Sturmian bounds for LiHeH₄⁸⁺ as a piece of the simple cubic lattice

Nuclei 1–6, of charges 1, 1, 1, 3, 1, 2, are fixed at (0,1,1), (1,0,1), (1,1,0), (1,1,1), (1,2,1) and (2,1,1), in units of 2. An electron in ℝ³, at distances r₁, …, r₆ from them, has H = −½Δ − 1/r₁ − 1/r₂ − 1/r₃ − 3/r₄ − 1/r₅ − 2/r₆ in atomic units. We enclose its ground energy E.

Bounds are rounded outwards (lower ones down, upper ones up), and the ratios Mv/v up for E's lower bound and down for its upper one. Gaps and percentages of −E come from the printed bounds.

The point group Cs makes the sites within {2,5} equivalent. The table gives the distances Rᵢⱼ, the potential of the other charges Zⱼ, and ⟨H⟩ (rounded up) in each nucleus's own 1s orbital. Distances, overlaps and matrices are shown rounded, but used unrounded.
site | to 1 | to 2 | to 3 | to 4 | to 5 | to 6 | Σ Zⱼ/Rᵢⱼ | 1s energy
1 | 0 | 2.83 | 2.83 | 2 | 2.83 | 4 | 3.06 | −3.46
2 | 2.83 | 0 | 2.83 | 2 | 4 | 2.83 | 3.16 | −3.56
3 | 2.83 | 2.83 | 0 | 2 | 2.83 | 2.83 | 3.27 | −3.66
4 | 2 | 2 | 2 | 0 | 2 | 2 | 3.00 | −7.49
6 | 4 | 2.83 | 2.83 | 2 | 2.83 | 0 | 2.81 | −4.80
Site 4 gives E ≤ −7.49, and merging all 9 units of charge gives E ≥ −40.5.

In the inner product of −½Δ + k²/2, k/rᵢ = Σₙ Pᵢₙ/n, where Pᵢₙ projects on the n² Sturmians of shell n about site i (hydrogen orbitals, all with exponent k). So H ≥ −k²/2 exactly when K = Σ ZᵢPᵢₙ/n is at most k (Birman–Schwinger). Past shell N, replacing 1/n by 1/(N+1) raises K and gives a lower bound on E, while replacing it by 0 gives an upper bound. As Σₙ Pᵢₙ = 1, either leaves a finite matrix.

For N = 1, K ≤ 4.5 + ½Σ ZᵢPᵢ₁, and that sum's nonzero eigenvalues are those of Mᵢⱼ = S(Rᵢⱼ)Zⱼ, with the overlap S(R) = (1+kR)e^(−kR). For a positive v, the top one lies between the least and greatest (Mv)ᵢ/vᵢ (Collatz–Wielandt). At k = 6.1, S(2) = 6.6×10⁻⁵ and the rest are under 0.0005. With v = 1 the greatest ratio is 3.001. So K ≤ 4.5 + 3.001/2 ≤ 6.1, and E ≥ −18.605.
For the upper bound, K ≥ Σ ZᵢPᵢ₁. At k = 2.95, S(2) = 0.019, S(2.83) = 0.0022 and the rest are under 0.0005. With v = 1 on {4} alone the least ratio is 3.000. So K reaches 3.000 ≥ 2.95, and E ≤ −4.35125.

More shells, with k tuned, give these bounds in interval arithmetic. Only functions invariant under Cs are needed, as the ground state is positive.
N | functions | tail 9/(N+1) | lower | upper | gap/(−E) | time
1 | 5 | 9/2 | −18.1 | −4.5 | 185% | 50 ms
2 | 21 | 3 | −12.6 | −4.6 | 109% | 30 ms
3 | 54 | 9/4 | −10.2 | −5.0 | 71% | 40 ms
4 | 110 | 9/5 | −8.89 | −5.80 | 42% | 70 ms
6 | 315 | 9/7 | −7.97 | −6.93 | 14% | 0.2 s
8 | 684 | 1 | −7.72 | −7.22 | 6.8% | 0.7 s
11 | 1650 | 3/4 | −7.60 | −7.37 | 3.1% | 3.3 s
From N = 6 to 11 the gap falls like N^−2.5. At N = 11 the printed upper bound still doesn't beat site 4's single orbital, −7.49. An uncertified Ritz calculation in 312 Gaussians gives −7.50.

A cut only misprices the weight beyond it. Here, uncertified, are the N = 11 trial state's weights ⟨Pᵢₙ⟩ in percent, the Gaussians' ⟨1/rᵢ⟩ = −∂E/∂Zᵢ, and the same derivative of the N = 2 lower bound.
site | n=1 | 2 | 3 | 4 | 5 | 6 | 7 | n>7 | ⟨1/rᵢ⟩ | at N=2
1 | <0.1 | 0.3 | 2.8 | 12.6 | 25.2 | 21.3 | 10.0 | 27.8 | 0.497 | 1.67
2 | <0.1 | 0.3 | 3.0 | 13.1 | 25.6 | 20.7 | 9.5 | 27.8 | 0.500 | 1.67
3 | <0.1 | 0.4 | 3.2 | 13.6 | 25.8 | 20.2 | 9.1 | 27.7 | 0.503 | 1.67
4 | 91.1 | 8.6 | 0.3 | <0.1 | <0.1 | <0.1 | <0.1 | <0.1 | 2.99 | 5.00
6 | 0.1 | 0.5 | 3.4 | 13.6 | 25.3 | 20.0 | 9.4 | 27.7 | 0.505 | 1.67
So ⟨−½Δ⟩ ≈ −7.504 + 0.497 + 2×0.500 + 0.503 + 3×2.99 + 2×0.505 ≈ 4.5. Cutting only some sites from 8 shells to 2 drops the lower bound from −7.715 to −8.991 for {2,5} (17% of −E), −8.990 for {6} (17%), −8.316 for {1} (8.2%), −8.312 for {3} (8.1%) and −7.715 for {4} (the same to these digits).